Testing a bound from the variance for a sextic single well

A particle on the line has H = −d²/dx² + V with V = 2x⁶ + x³/20 (ħ²/2m = 1). E₀ is its lowest energy. The state ψ = φ = e^(−3x²/2) has mean energy η and variance σ². Let C = η − σ²/6, which is Temple's formula with the gap above φ in the harmonic problem whose lowest state is φ. Prove or refute the claim E₀ ≥ C.

Bounds are rounded outwards (lower ones down, upper ones up), energy variances are rounded up, and in the proof C is rounded towards E₀. Percentages come from the rounded numbers as printed.

For ψ = φ = e^(−3x²/2), (H − 2)ψ = (2x⁶ + x³/20 − 9x² + 1)φ. Averaging over the normalized φ², x is Gaussian with mean 0 and variance 1/6, so ⟨x²⟩ = 1/6, ⟨x³⟩ = 0, ⟨x⁴⟩ = 1/12, ⟨x⁵⟩ = 0, ⟨x⁶⟩ = 5/72, ⟨x⁸⟩ = 35/432, ⟨x⁹⟩ = 0 and ⟨x¹²⟩ = 385/1728. Then
  (ψ, (H − 2)ψ) = ⟨2x⁶ + x³/20 − 9x² + 1⟩ = 5/36 − 3/2 + 1 = −13/36
  ‖(H − 2)ψ‖² = ⟨4x¹² + x⁹/5 − 36x⁸ + 1601x⁶/400 − 9x⁵/10 + 81x⁴ + x³/10 − 18x² + 1⟩ = 385/432 − 35/12 + 1601/5760 + 27/4 − 3 + 1 = 51883/17280
so η = 2 − 13/36 = 59/36 and σ² = 51883/17280 − (13/36)² < 2.88. Exactly, σ² = 148889/51840, so C = 59/36 − (148889/51840)/6 < 1.161. Temple's inequality would need a proof that the rest of the spectrum lies above 59/36 + 6 = 275/36.

For real W(x), integrating ‖ψ′ + Wψ‖² by parts gives H = A†A + U, with A = d/dx + W and U = V + W′ − W². As A†A ≥ 0, E₀ ≥ inf U, and a number lies under U if the difference can be written with no negative term. With W = bx³ + ax, U = (2 − b²)x⁶ − 2abx⁴ + x³/20 + (3b − a²)x² + a, and inf U is largest near a = 1.27 and b = 0.817. For W = 3x³/4 + 5x/4,
  W′ = 9x²/4 + 5/4 and W² = 9x⁶/16 + 15x⁴/8 + 25x²/16
  U = 23x⁶/16 − 15x⁴/8 + x³/20 + 11x²/16 + 5/4
  U − 5/4 = 23x⁶/16 − 15x⁴/8 + x³/20 + 11x²/16 = (23/16)x²(x² − 2/3)² + (1/24)x²(x + 3/5)² + 121x²/3600 ≥ 0
so E₀ ≥ 5/4 = 1.25. That exceeds C, so the claim is true here.

Upper bound. The mean energy of any trial state is at least E₀. Take ψ = φ = e^(−x²), so that ψ′/φ = −2x. Averaging over the normalized φ², x is Gaussian with mean 0 and variance 1/4, so ⟨x²⟩ = 1/4, ⟨x³⟩ = 0 and ⟨x⁶⟩ = 15/64. Then
  kinetic = ⟨4x²⟩ = 1
  potential = ⟨2x⁶ + x³/20⟩ = 15/32
and E₀ ≤ 1 + 15/32 = 47/32 < 1.469.

So 1.250 ≤ E₀ ≤ 1.469, a gap of 16% of the zero-point energy (1.36). Numerically (uncertified) E₀ ≈ 1.3613. On the same scale the lower bound misses it by 8.2%, and the upper by 7.9%. C ≈ 1.1602 lies below the numerical E₀ by 15% of that scale. The next level is near 5.16, against η ≈ 1.64.